Ground-state bootstrap of a soft mode with two components

On the whole of ℝ², with ħ = 1, H = ½(p_x² + p_y²) + V and
  V = −(x² + y²) + 0.5(x² + y²)² + x²y² + 2x².
Bound the ground energy E₀ on both sides.

Bounds, including derived ones, are rounded outwards (lower ones down, upper ones up). Widths, growth factors and percentages come from the printed numbers, and keep two significant digits.

Expanded, V = 0.5x⁴ + 2x²y² + 0.5y⁴ + x² − y². The ground state is invariant under y → −y and x → −x. The partial derivatives of V are
  V_x = 2x³ + 4xy² + 2x
  V_y = 4x²y + 2y³ − 2y
Stationarity, ⟨[H, O]⟩ = 0, gives
  O = xp_x: ⟨p_x²⟩ = 2⟨x⁴⟩ + 4⟨x²y²⟩ + 2⟨x²⟩
  O = yp_y: ⟨p_y²⟩ = 4⟨x²y²⟩ + 2⟨y⁴⟩ − 2⟨y²⟩
So E₀ = ⟨ε⟩, with ε = 1.5x⁴ + 6x²y² + 1.5y⁴ + 2x² − 2y².

Every state has ⟨O†O⟩ ≥ 0, and the ground state also has ⟨O†[H, O]⟩ ≥ 0, as O cannot lower its energy. For O = ∂_x + W, with a polynomial W, these are ⟨P⟩ ≥ 0 and ⟨N⟩ ≥ 0, where
  P = xV_x + W² − W_x, N = ½V_xx − 2WV_x + 0.5|∇W|², and likewise in the other variables.

From below:
  O = ∂_x + 2.1x: P₁ = 2x⁴ + 4x²y² + 6.41x² − 2.1
  O = ∂_y + 0.5y: P₂ = 4x²y² + 2y⁴ − 1.75y² − 0.5
  ε − 0.5P₁ − 0.5P₂ = 0.5x⁴ + 2x²y² + 0.5y⁴ − 1.205x² − 1.125y² + 1.3
This equals 0.55 + 1.1x²y² + vᵀGv, where the positive pivots of G's Gaussian elimination show that it is a sum of squares:
  v = (y², x², 1), G = [0.5, 0.45, −0.5625; 0.45, 0.5, −0.6025; −0.5625, −0.6025, 0.75], pivots ≈ 0.50, 0.095, 0.020
Hence E₀ ≥ 0.55.

From above:
  O = ∂_x + 2.9x: N₃ = −11.6x⁴ − 23.2x²y² − 8.6x² + 2y² + 5.205
  O = ∂_y + 2.3y: N₄ = −18.4x²y² − 9.2y⁴ + 2x² + 12.2y² + 1.645
  −ε − 0.17N₃ − 0.18N₄ = 0.472x⁴ + 1.256x²y² + 0.156y⁴ − 0.898x² − 0.536y² − 1.18095
This equals −1.66 + 0.74x²y² + vᵀGv:
  v = (y², x², 1), G = [0.156, 0.258, −0.268; 0.258, 0.472, −0.449; −0.268, −0.449, 0.47905], pivots ≈ 0.16, 0.045, 0.018
Hence E₀ ≤ 1.66.

From below:
  O = ∂_x + 1.7x + 0.3x³ + 0.71xy²: P₅ = 0.09x⁶ + 0.426x⁴y² + 0.5041x²y⁴ + 3.02x⁴ + 6.414x²y² + 3.99x² − 0.71y² − 1.7
  O = ∂_x + 1.7x + 0.28x³ + 0.72xy²: N₆ = −1.12x⁶ − 5.12x⁴y² − 5.76x²y⁴ − 7.5672x⁴ − 14.8384x²y² + 0.2592y⁴ − 2.372x² + 3.224y² + 2.445
  O = ∂_y + 0.25y + 0.73x²y + 0.46y³: P₇ = 0.5329x⁴y² + 0.6716x²y⁴ + 0.2116y⁶ + 4.365x²y² + 2.23y⁴ − 0.73x² − 3.3175y² − 0.25
  O = ∂_y + 0.25y + 0.61x²y + 0.48y³: N₈ = −4.88x⁴y² − 6.28x²y⁴ − 1.92y⁶ + 0.18605x⁴ + 2.0626x²y² + 1.9568y⁴ + 2.1525x² + 4.36y² − 0.96875
  ε − 0.61P₅ − 0.0494N₆ − 0.608P₇ − 0.0682N₈ = 0.000428x⁶ + 0.0018808x⁴y² − 0.0029938x²y⁴ + 0.0022912y⁶ + 0.01893107x⁴ + 0.02588764x²y² − 0.00209824y⁴ − 0.0196837x² − 0.0064776y² + 1.13428575
This equals 1.1265 + 0.000428x⁶ + 0.007x²y² + Σ vᵀGv:
  v = (y², x², 1), G = [0.00390176, 0.00744382, −0.0052388; 0.00744382, 0.01893107, −0.00984185; −0.0052388, −0.00984185, 0.00778575], pivots ≈ 0.0039, 0.0047, 7.5×10⁻⁴
  v = (y³, x²y, y), G = [0.0022912, −0.0014969, −0.003; −0.0014969, 0.0018808, 0.002; −0.003, 0.002, 0.004], pivots ≈ 0.0023, 9.0×10⁻⁴, 7.0×10⁻⁵
Hence E₀ ≥ 1.1265.

Give weight 1 to x and y and weight 2 to each momentum. Both conditions, for all O up to a total weight, and stationarity, for products of two such O, form a semidefinite program in the moments. Its least and greatest ⟨H⟩ bound E₀, and its duals are checked exactly. The width between the bounds is relative to the zero-point energy, E₀ − min V ≈ 1.65.

constraints | free moments | lower | upper | width | seconds
⟨V⟩ with position moments only | 5 | −0.5001 | none | — | 0.02
weight 2, without ⟨O†[H, O]⟩ ≥ 0 | 5 | 0.64 | none | — | 0.02
weight 2 (8 operators) | 5 | 0.64 | 1.63 | 0.60 | 0.04
weight 3 (16 operators) | 10 | 1.1394 | 1.239 | 0.060 | 0.06
weight 4 (30 operators) | 16 | 1.146493 | 1.1485 | 0.0012 | 0.09
weight 5 (50 operators) | 25 | 1.14655922 | 1.1465682 | 5.4×10⁻⁶ | 0.3
weight 6 (80 operators) | 35 | 1.14655946 | 1.14655950 | 2.4×10⁻⁸ | 0.9

Trial states give E₀ ≤ 1.161 (Hartree product) and E₀ ≤ 1.14655947 (44 oscillator states a variable). The bootstrap's upper bound passes the first at weight 4.

With constraints left out at weight 4, each bound's distance from the opposite end of the best interval, [1.14655946, 1.14655947], grows by the factor in brackets:

restriction | lower | upper
momenta appear in no product | 1.132 (×220) | 1.53 (×200)
no O above weight 2 mixes variables | 1.131 (×230) | 1.229 (×42)
⟨O†[H, O]⟩ ≥ 0 only to weight 3, stationarity kept | 1.1394 (×110) | 1.239 (×48)
⟨O†O⟩ only to weight 3 | 1.1424 (×63) | 1.185 (×20)
no O of weight 4 acts on y | 1.1410 (×84) | 1.237 (×47)

The same constraints bound other means. The further columns are uncertified.

mean of | certified at weight 4 | a loose optimum at weight 2, without ⟨O†[H, O]⟩ ≥ 0 | Hartree product state
x² | [0.22565, 0.22610] | 0.2411 | 0.22
y² | [0.4729, 0.4759] | 0.91 | 0.46
x²y² | [0.09300, 0.09380] | 0 within 10⁻⁴ | 0.10
x⁴ | [0.14887, 0.14950] | 0.2775 | 0.14
p_x² | [1.1231, 1.1245] | 1.04 | 1.13

The loose optimum has ⟨x⁴⟩/⟨x²⟩² = 4.77, while the true ratio is in [2.912, 2.937]. O = y − 0.07x²y − 0.08y³ has zero mean, ⟨O[H, O]⟩ ≤ 0.39 and ⟨O²⟩ ≥ 0.3763, so E₁ − E₀ ≤ 1.037 (diagonalization gives 1.029). A Gaussian with variances 0.22 and 0.42 gives E₀ ≤ 1.1879, above the best upper bound by 2.5% of the zero-point energy.